Choosing moments to bound the energy of a ring of 7 sites in the Hubbard model

The seven sites have one orbital each, and the seven bonds are 1–2–…–7 and 1–7. The Hamiltonian is H = −t Σ hᵢⱼ + U Σ nᵢ↑nᵢ↓, where hᵢⱼ = Σσ (c†ᵢσ cⱼσ + h.c.) hops along a bond. Here t = 1 and U = 6, so energies are in units of t.

E₀ is the lowest energy of this finite lattice model with seven electrons. Which of eight families of constraints raise a lower bound on it most cheaply?

Bounds are rounded outwards (lower ones down, upper ones up). Unless stated otherwise, gaps and percentages come from the printed numbers.

The one-electron levels are −2, −1.247 (twice), 0.445 (twice) and 1.802 (twice), so seven free electrons leave an open shell, with one in the two orbitals at 0.445, at a total of −8.54. With the interaction, the best determinant found gives E₀ ≤ −1.9718, and a Lanczos vector of spin 1/2 over 1225 determinants gives E₀ ≤ −2.7963. Their difference, 0.8245, serves as the correlation energy.

A ground state chosen with total Sᶻ = ½ makes the matrix ⟨A†B⟩ positive semidefinite for A, B in any list of operators, and has ⟨A†(Σnᵢ − 7)⟩ = ⟨A†(Sᶻ − ½)⟩ = 0, so the least ⟨H⟩ under these conditions is a lower bound. The first list has 1, cᵢσ, nᵢ, nᵢ↑nᵢ↓, cᵢ↑cᵢ↓, the spins Sᵢ and their adjoints. Operators that lead to an impossible sector are set to annihilate the state. Averaging over the 14 permutations of the sites that preserve H leaves 33 unknown moments, and the bound is −8.5429, which up to rounding is no better than dropping the interaction. No state has the optimal moments found. They make site 1 empty, single and double with probabilities p₀ = 0.000, p₁ = 1.000 and p₂ = 0.000, for which Cauchy–Schwarz limits √(⟨h₁₂⟩² + ⟨h₁₇⟩²) to √(8p₁)(√p₀ + √p₂) = 0.00, yet they have √(1.220² + 1.220²) = 1.73.

At site 1 the equations of motion are
  [c₁↑, H] = −c₂↑ − c₇↑ + 6n₁↓c₁↑,
  [n₁↓c₁↑, H] = 6n₁↓c₁↑ − (n₁↓c₂↑ − S⁻₁c₂↓ + c†₂↓c₁↑c₁↓) − (n₁↓c₇↑ − S⁻₁c₇↓ + c†₇↓c₁↑c₁↓).
They suggest some of these eight candidates, each taken together with adjoints, spin-rotated images and i ↔ j:
- Hubbard operators: nᵢ↓cᵢ↑ on the 7 sites
- bond hops: c†ᵢσ cⱼσ′ on the 7 bonds
- spin-dressed electrons: Sᶻᵢcⱼ↑ + S⁻ᵢcⱼ↓ on the 7 bonds
- charge-dressed electrons: nᵢcⱼ↑ on the 7 bonds
- assisted hops: Σσ (nᵢ,−σ − ½)c†ᵢσ cⱼσ on the 7 bonds
- distant spin dressings: Sᶻᵢcₖ↑ + S⁻ᵢcₖ↓ on the 7 pairs i, k two bonds apart
- four-site density matrices: ρ ⪰ 0 on the 7 connected sets of four
- stationarity conditions: ⟨[H, A†B]⟩ = 0, true of any eigenstate, for A and B of the form cᵢ↑ or nᵢ↓cᵢ↑

Each round tries every candidate left. The table gives the share of the remaining gap that it closes, and in brackets the moments that it adds. Of those that close at least 2% and a third of the round's largest share, the best per added moment is kept. A row ends when its family is kept. Nothing tried in round 6 reaches 2%, so we stop there. Figures for sets whose bounds aren't printed use unrounded values.

candidate | round 1 | round 2 | round 3 | round 4 | round 5 | round 6
Hubbard operators | 87% (12)
bond hops | 85% (49) | 0% (47) | 7% (42) | 0.3% (37) | 0% (16) | 0% (16)
spin-dressed electrons | 0% (33) | 47% (39)
charge-dressed electrons | 70% (32) | 11% (38) | 4% (55) | 3% (70) | 8% (30)
assisted hops | 61% (39) | 0% (34) | 0.3% (34) | 0.2% (32) | 0.5% (9) | <0.1% (9)
distant spin dressings | 0% (33) | 19% (39) | 29% (63)
four-site density matrices | 97% (1232) | 79% (1220) | 66% (1191) | 53% (1161)
stationarity conditions | 0% (6) | 0% (6) | 0% (6) | 0% (6) | 0.2% (2) | 0.2% (2)

round | added | moments | largest block | seconds for the kept set | E₀ ≥ | gap/correlation energy
1 | Hubbard operators | 45 | 11 | 0.05 | −3.5245 | 88%
2 | spin-dressed electrons | 84 | 15 | 0.09 | −3.1809 | 47%
3 | distant spin dressings | 147 | 22 | 0.3 | −3.0685 | 33%
4 | four-site density matrices | 1308 | 36 | 14 | −2.9237 | 15%
5 | charge-dressed electrons | 1338 | 36 | 12 | −2.9141 | 14%

The spin-dressed electrons work together with the Hubbard operators: they raise the bound by under 0.001 in round 1, but by 0.3436 in round 2. Once the Hubbard operators are in, the gain from four-site density matrices falls from 5.552 to 0.573. Leaving one family out of the final set multiplies its gap by 1.48 (Hubbard operators), 1.28 (spin-dressed electrons), 1.01 (distant spin dressings), 2.2 (four-site density matrices) and 1.08 (charge-dressed electrons).

Here are some uncertified moments of the optima found, beside the symmetry-averaged trial state's. Spin correlations are left out where the energy needn't fix them yet.

moment | round 1 | round 2 | round 5 | trial state
⟨n₁↑n₁↓⟩ | 0.060 | 0.059 | 0.058 | 0.056
⟨h₁₂⟩ | 0.861 | 0.806 | 0.765 | 0.733
⟨S₁·S₂⟩ | – | −0.410 | −0.355 | −0.343

With the multipliers checked in interval arithmetic, the families kept give −2.9141 ≤ E₀ ≤ −2.7963. For other values of U, here is the bracket with the first list and Hubbard operators, and the share of it that one more family closes.

U | −8 | −2 | 1 | 2 | 4 | 8 | 16
E₀ ≤ | −27.804 | −12.433 | −6.955 | −5.639 | −3.825 | −2.178 | −1.134
E₀ ≥ | −29.069 | −12.911 | −7.158 | −6.105 | −4.551 | −2.831 | −1.517
bond hops | 7% | 4% | 0% | 1% | 1% | 0% | 0%
spin-dressed electrons | 16% | 7% | 43% | 45% | 45% | 49% | 50%
charge-dressed electrons | 34% | 21% | 12% | 12% | 13% | 9% | 3%
assisted hops | 17% | 0% | 0% | 0% | 0% | 0% | 0%
distant spin dressings | 11% | 23% | 55% | 38% | 24% | 16% | 7%
four-site density matrices | 86% | 76% | 71% | 69% | 73% | 83% | 89%
stationarity conditions | 0% | 0% | 0% | 0% | 0% | 0% | 0%